From density inequalities to an energy bound: Ac²⁵⁺

The actinium ion Ac²⁵⁺ has 64 electrons and a fixed nucleus, with H = Σᵢ(−½∇ᵢ² − 89/rᵢ) + W (continuum, nonrelativistic, atomic units), where W sums 1/rᵢⱼ over 2016 pairs. A state with density ρ has kinetic energy T ≥ K∫ρ^(5/3) with K = 2.235 (Lieb–Thirring, with Frank, Hundertmark, Jex and Nam's constant), and ⟨W⟩ ≥ D(ρ) − C∫ρ^(4/3) with C = 1.68 (Lieb–Oxford), where D is the Hartree energy. Use them to bound Ac²⁵⁺'s lowest energy E.

Bounds are rounded outwards (lower ones down, upper ones up). Gaps and percentages come from the printed numbers.

The Hartree–Fock determinant [Kr] 4d¹⁰ 4f¹⁴ 5s² 5p² ³P gives E ≤ −23473. It has T = 23473 against K∫ρ^(5/3) = 17449, and a repulsion 386 below its Hartree energy against the allowance C∫ρ^(4/3) = 844 (ρ spherically averaged). So Lieb–Thirring gives away 6024, or 26% of T, and Lieb–Oxford 458.

Without W, Lieb–Thirring gives E ≥ −1.471 × 89² × 64^(1/3) ≥ −46608, where the exact shells give −89²(2/2 + 8/8 + 18/18 + 32/32 + 4/50) ≥ −32318. To keep W, use D(ρ) ≥ ∫Vρ − D(σ), which drops D(ρ − σ) ≥ 0. Here σ is a sum of Gaussians of charges q and radii a, with the potential V = Σq erf(r/a)/r. Then E ≥ 64μ − D(σ) + ∫min[Kρ^(5/3) − Cρ^(4/3) − (89/r − V + μ)ρ], minimized over ρ at each point. With (q, a) = (1.1, 0.0065), (6.5, 0.031), (19.8, 0.098), (36.2, 0.27) and μ = −36, E ≥ −35752. That is still 3434 below the bare shells.

Instead, apply Lieb–Thirring only to a share ε of T, just to tame the concave term, and keep the rest exact. As f(ρ) = εKρ^(5/3) − Cρ^(4/3) ≥ −C²ρ/(4εK), that costs about εT + 64C²/(4εK) = 23473ε + 20.2/ε, which suggests ε ≈ 0.029. The full bound is best at ε = 0.029, which leaves 64 electrons in h = −0.4855∇² − 89/r + V − C²/(0.116K), a shift of about 10.9. Then (q, a) = (1.2, 0.0095), (5, 0.038), (14.8, 0.1), (35.8, 0.29), (7.1, 0.54) gives D(σ) ≤ 7732.26 (the unrounded sum of self-energies near 60.5, 262, 874, 1763, 37.2 and cross terms near 173, 200, 167, 17.8, 781, 691, 74.0, 1949, 216, 468) and, per electron, the lower bounds 1s² −3551.42, 2s² −633.51, 2p⁶ −612.35, 3s² −180.46, 3p⁶ −170.36, 3d¹⁰ −151.46, 4s² −67.32, 4p⁶ −62.79, 4d¹⁰ −54.40, 4f¹⁴ −43.00, 5s² −37.47, 5p² −35.61, so E ≥ −16745.18 − 7732.26 ≥ −24478.

A better line under f is a tangent to its convex envelope g, taken at the local value of σ: f(ρ) ≥ g(σ) + g′(σ)(ρ − σ). For ε = 0.041, g = f above ρ = (C/(2εK))³ = 770, where the determinant has about 17 electrons. Now h = −0.4795∇² − 89/r + V + g′(σ), with (q, a) = (0.13, 0.0049), (1.2, 0.011), (5.1, 0.04), (14.5, 0.1), (36.6, 0.29), (6.3, 0.54). The tables give its terms at a few radii (adding V's parts as rounded), and then its filled levels beside the unscreened ones.

r | σ | V | g′(σ)
0.01 | 90200 | 13 + 96 + 141 + 163 + 142 + 13 = 568 | 207
0.03 | 10900 | 4 + 40 + 121 + 159 + 142 + 13 = 479 | 25.4
0.1 | 1230 | 1 + 12 + 51 + 122 + 137 + 13 = 336 | −6.47
0.3 | 98 | 0.4 + 4.0 + 17.0 + 48.3 + 104.5 + 11.9 = 186.1 | −7.70
1 | 0.235 | 0.1 + 1.2 + 5.1 + 14.5 + 36.6 + 6.2 = 63.7 | −7.70

subshell | electrons | −89²/(1.918n²) | determinant's orbital energy | level ≥
1s | 2 | −4130 | −3493 | −3437.64
2s | 2 | −1032 | −626 | −619.50
2p | 6 | −1032 | −605 | −601.38
3s | 2 | −459 | −175 | −176.11
3p | 6 | −459 | −165 | −167.07
3d | 10 | −459 | −146 | −149.65
4s | 2 | −258 | −60.7 | −64.00
4p | 6 | −258 | −55.9 | −59.75
4d | 10 | −258 | −47.2 | −51.65
4f | 14 | −258 | −35.3 | −40.43
5s | 2 | −165 | −27.7 | −34.41
5p | 2 | −165 | −25.9 | −32.64

With D(σ) ≤ 7772.22 (the unrounded sum of self-energies near 1.38, 52.2, 259, 839, 1843, 29.3 and cross terms near 14.6, 18.6, 21.2, 18.5, 1.71, 166, 195, 171, 15.8, 775, 719, 67.0, 1952, 188, 424) and ∫[σg′(σ) − g(σ)] ≤ 252.62, E ≥ −16276.82 − 7772.22 − 252.62 ≥ −24302. Other shares, with σ refitted, give:

ε | constant shift: E ≥ | tangent: E ≥ | gain
0.01 | −25345 | −25340 | 5
0.02 | −24573 | −24520 | 53
0.08 | −25352 | −24461 | 891
0.2 | −28965 | −25254 | 3711

Evaluating each step in the determinant splits the gap (uncertified):

step | constant, ε = 0.029 | tangent, ε = 0.041
Lieb–Oxford | 458 | 458
Lieb–Thirring on εT | 175 | 247
replacing f by a line | 359 | 114
D(ρ − σ) | 1 | 1
the rest (orbital relaxation, mesh and rounding) | 12 | 9

The pointwise, constant and tangent bounds miss the determinant by 52%, 4.3% and 3.5% of its energy. In the last, Lieb–Oxford causes 55% of the gap. The bound −24302 closes 91% of the bare shells' gap. Onsager's smearing, which needs no share of T, gives the best bound, E ≥ −23844. The pointwise, constant and tangent bounds took 0.5, 1 and 8 seconds, but the constant one started from the σ of Onsager's bound, which took 7.